62 particles with the Coulomb repulsion 1/r in a periodic 2D cell

62 identical classical particles lie in a periodic cell of area 62, which is a 60° rhombus. They and their images interact by v(r) = 1/r, in a uniform neutralizing background. Enclose e₀, the least value of the energy per particle e.

Bounds, including those on the frustration, are rounded outwards (lower ones down, upper ones up) after allowing for numerical error, which can move even a round value. Gaps come from the printed bounds.

The edges are 8.461, 8.461, and the wave exp(2πik·x) with indices (n₁ n₂) has k² = q/53.694, where q = n₁² + n₂² − n₁n₂. Take Ewald's split v = s + w with s = erfc(√π r)/r, and let a hat denote the Fourier transform. Then e = b + ½ Σ s(r) + ½ Σ m ŵ(k). The first sum is over a particle's partners and images, averaged over particles, and the second over k ≠ 0, with m = |Σ exp(2πik·x)|²/3844. The constant is b = [−ŝ(0) − w(0)]/2 = −2. Both sums are nonnegative, so e₀ ≥ −2.0001.

A Bravais lattice fits if its reciprocal basis has integer indices with determinant ±62. The best found are:
basis | q | first three r (partners) | ½ Σ s | ½ Σ m ŵ | e, at most
(8 6) (5 −4) | 52, 61 | 0.984 (2), 1.066 (2), 1.213 (2) | 0.0229021 | 0.0229021 | −1.954195
(8 2) (1 8) | 52, 57 | 0.984 (2), 1.03 (2), 1.302 (2) | 0.024291 | 0.024291 | −1.95141
(5 8) (9 2) | 49, 67 | 0.955 (2), 1.117 (2), 1.19 (2) | 0.024413 | 0.024413 | −1.95117
(1 7) (9 1) | 43, 73 | 0.895 (2), 1.166 (2), 1.251 (2) | 0.0322 | 0.0322 | −1.9356
The best of 304 numerical descents is lower by 0.004157. A particle's nearest partners average 0.1 at 0.93, 0.19 at 0.97, 5.13 at 1.02–1.12, 0.19 at 1.14, 0.19 at 1.15 and 0.19 at 1.23–1.24, and its verified energy gives e₀ ≤ −1.958352.

Following Delsarte and Yudin, move a function g(x) = Σ g_k cos(2πk·x)/62 from the first sum to the second. Both stay nonnegative if g lies below s summed over images and g_k ≥ −ŵ(k), and the bound rises by [g₀ − g(0)]/2. Linear programs find g, and Taylor bounds on boxes prove the inequality. Gaps are relative to the 0.0416 between b and the upper bound. Unused waves have g_k = 0, so their ½ Σ m ŵ is dropped, which is listed for the best trial on the same scale. The relaxed (dual) optimum can give an unused wave an impossible m ≤ −0.002, and the first with k² < 5.5 is named.
q up to | waves | lower bound | gap | dropped | violated | seconds
16 | 60 | −1.9974 | 94% | 50% | m(5 3) = −0.23 | 0.1
36 | 126 | −1.9852 | 65% | 49% | m(7 4) = −0.19 | 0.3
57 | 210 | −1.9808 | 54% | 45% | m(10 6) = −0.059 | 0.3
117 | 432 | −1.96095 | 6.2% | under 0.1% | m(11 11) = −0.14 | 0.3
175 | 648 | −1.96048 | 5.1% | under 0.1% | m(15 11) = −0.023 | 1.6
268 | 966 | −1.960469 | 5.1% | under 0.1% | m(17 16) = −0.0042 | 0.6
So −1.960469 ≤ e₀ ≤ −1.958352.

Some waves of the best certificate, with m averaged over those related by symmetry (uncertified; 0 means zero within the solvers' tolerance):
indices | number | q | k | ŵ | ŵ + g_k | m, relaxed | m, trial
(1 1) | 6 | 1 | 0.136 | 5.37 | 5.40 | 0 | 1×10⁻⁷
(2 1) | 6 | 3 | 0.236 | 2.34 | 2.37 | 0 | 2×10⁻⁶
(2 2) | 6 | 4 | 0.273 | 1.81 | 1.83 | 0 | 3×10⁻⁷
(5 3) | 12 | 19 | 0.595 | 0.229 | 0.210 | 0 | 0.00013
(7 4) | 12 | 37 | 0.830 | 0.0451 | 0.0240 | 0 | 0.00037
(7 5) | 12 | 39 | 0.852 | 0.0383 | 0.0177 | 0 | 1×10⁻⁵
(7 6) | 12 | 43 | 0.895 | 0.0278 | 0.00914 | 0 | 0.00083
(8 4) | 6 | 48 | 0.945 | 0.0188 | 0.00424 | 0 | 0.0012
(7 7) | 6 | 49 | 0.955 | 0.0174 | 0.0026 | 0 | 0.0071
(8 5) | 12 | 49 | 0.955 | 0.0174 | 0.0033 | 0 | 0.00079
(8 6) | 12 | 52 | 0.984 | 0.0139 | 0.0014 | 0 | 0.0048
(8 7) | 12 | 57 | 1.030 | 0.00952 | 0 | 0.0065 | 0.0094
(9 5) | 12 | 61 | 1.066 | 0.00708 | 0 | 0.22 | 0.42
(9 6) | 12 | 63 | 1.083 | 0.00612 | 0 | 0.27 | 0.0069
(8 8) | 6 | 64 | 1.092 | 0.00569 | 1.1×10⁻⁵ | 0 | 0.0072
(9 7) | 12 | 67 | 1.117 | 0.00457 | 0.00029 | 0 | 0.0046
(9 8) | 12 | 73 | 1.166 | 0.00298 | 0.0011 | 0 | 0.0035
(10 5) | 6 | 75 | 1.182 | 0.00258 | 0.00066 | 0 | 0.024
(10 6) | 12 | 76 | 1.190 | 0.00241 | 0.00084 | 0 | 0.014
(10 7) | 12 | 79 | 1.213 | 0.00195 | 0.0014 | 0 | 0.0040
(9 9) | 6 | 81 | 1.228 | 0.00169 | 0.0020 | 0 | 0.0025
Over all waves, and from unrounded values, the trial's ½ Σ (ŵ + g_k) m is 54% of the gap, with 8% from (5 3), and its pairs' s − g is the rest.

The infinite triangular crystal has e = −1.9605158. This cell provably frustrates it, by between 4.6×10⁻⁵ and 0.0022 per particle.